Quantum free energy of scalar vibrations on the pyrochlore lattice at T = 1/8

The infinite pyrochlore lattice has sites A, B, C and D in each cell (r₁,r₂,r₃). The bonds are A–B, A–B(−1,0,0), A–C, A–C(0,−1,0), A–D, A–D(0,0,−1), B–C, B–C(1,−1,0), B–D, B–D(1,0,−1), C–D, C–D(0,1,−1) and their translates, where a bare letter means cell 0. Each site has one displacement u, with mass 2 on A and 1 on B, C, D and a pinning energy (1/2)u². Bonds have energy ½κ(u − u′)², with κ = 1 on every bond. With ħ and Boltzmann's constant 1, bound W, the excess of the quantum over the classical free energy per mode.

Bounds are rounded outwards (lower ones down, upper ones up), and the gaps between them come from the printed numbers.

W is the mean of g = T ln(sinh y/y), y = 4√x, over the eigenvalues x = ω² of D, the matrix of force constants with each row divided by the mass of its site. As a sum of T ln(1 + x/ν²) over Matsubara frequencies ν, g(x) has derivatives of alternating sign. The absolute entries of D map the site weights (1, 2, 2, 2) to (19/2, 24, 24, 24), at most 12 times as much, so x ≤ 12, and pinning gives x ≥ 1/2.

Site A has six springs to mass 1, so Dᵢᵢ = 7/2 and (D²)ᵢᵢ = (7/2)² + 6×1/2 = 61/4.
Each of the three sites B, C and D has two springs to mass 2 and four springs to mass 1, so Dᵢᵢ = 7 and (D²)ᵢᵢ = 7² + 2×1/2 + 4×1 = 54.

For k = 0, 1, …, the moments mₖ = ⟨xᵏ⟩ begin 1, 49/8, 709/16, 11107/32, 181297/64, 3032059/128, 51528049/256, 885664507/512. The means of (12 − x)xᵏ begin 47/8, 467/16, 5909/32, 85271/64, 1319069/128, 21241367/256. Those of (x − 1/2)xᵏ begin 45/8, 165/4, 5199/16, 85095/32, 1425381/64, 24247995/128, and with both factors 105/4, 2721/16, 39681/32, 616899/64.

A Gauss, Radau or Lobatto rule replaces the spectrum by a few weighted nodes with the same moments up to order K, fixing none, one or both ends of x's range as nodes. The others are the roots of a polynomial that is orthogonal under the weight which vanishes at those ends. The rule integrates a Hermite interpolant of g, whose remainder has one sign, so rules with a node at 1/2 give lower bounds and the others upper bounds.
K = 1: Lobatto gives (47/92) g(1/2) + (45/92) g(12) ≈ 0.0697 + 0.6441, so W ≥ 0.713.
   Gauss gives g(49/8), so W ≤ 0.865.
K = 2: Radau gives (29/164) g(1/2) + (135/164) g(22/3) ≈ 0.024 + 0.798, so W ≥ 0.822.
   Radau gives 0.8355 g(467/94) + (435/2644) g(12) ≈ 0.630 + 0.217, so W ≤ 0.847.
K = 3: Lobatto gives 0.1291 g(1/2) + 0.79521 g(907/140) + 0.07572 g(12) ≈ 0.01762 + 0.71246 + 0.09971, so W ≥ 0.8297.
   Gauss, from the roots of 290x² − 3229x + 6927, gives 0.39540 g(2.9012) + 0.604603 g(8.23332) ≈ 0.20764 + 0.63060, so W ≤ 0.8383.
K = 4: Radau, from the roots of 3590x² − 44215x + 116861, gives 0.05359 g(1/2) + 0.4149 g(3.841) + 0.5315 g(8.475) ≈ 0.0073 + 0.2638 + 0.5645, so W ≥ 0.8356.
   Radau, from the roots of 19878x² − 208039x + 408773, gives 0.34498 g(2.6216) + 0.63517 g(7.8442) + 0.01985 g(12) ≈ 0.16883 + 0.64261 + 0.02614, so W ≤ 0.8376.
K = 5: Lobatto, from the roots of 206482x² − 2397421x + 5777801, gives 0.03940 g(1/2) + 0.37697 g(3.4136) + 0.57460 g(8.1972) + 0.009032 g(12) ≈ 0.00538 + 0.22133 + 0.59765 + 0.01189, so W ≥ 0.83625.
   Gauss, from the roots of 41008x³ − 676410x² + 3266997x − 4270559, gives 0.23564 g(2.1136) + 0.34023 g(5.6312) + 0.42413 g(8.7498) ≈ 0.09902 + 0.27850 + 0.45955, so W ≤ 0.83707.

Gaps are relative to the last row's midpoint, W ≈ 0.837, and some odd K are skipped.
K | W ≥ | W ≤ | gap/W
6 | 0.83684 | 0.83703 | 0.023%
7 | 0.836890 | 0.836971 | 0.0097%
8 | 0.836936 | 0.836964 | 0.0033%
10 | 0.8369502 | 0.8369539 | 0.00044%
12 | 0.83695219 | 0.83695281 | 7.4×10⁻⁵%
These rules and 16 exact moments took 0.2 s. The Wigner–Kirkwood series begins 49/24 − 709/90 + 177712/2835 − 2900752/4725 ≈ −557.1, with growing terms. Over a range of T, K = 8 gives:
T | W ≥ | W ≤
1/2 | 0.425934 | 0.425935
1/4 | 0.644938 | 0.644942
1/8 | 0.836936 | 0.836964
1/16 | 0.976132 | 0.976192
1/32 | 1.067390 | 1.067467

Doubling the mass of every B changes the moments to 1, 21/4, 271/8, 3897/16, 59395/32, …, and K = 12 then gives 0.7529570 ≤ W′ ≤ 0.7529581. The reduced isotopic partition-function ratio r per B has ln r = 4(W − W′)/T, so 2.687810 ≤ ln r ≤ 2.687866, where Bigeleisen and Mayer's first-order formula gives 9.33.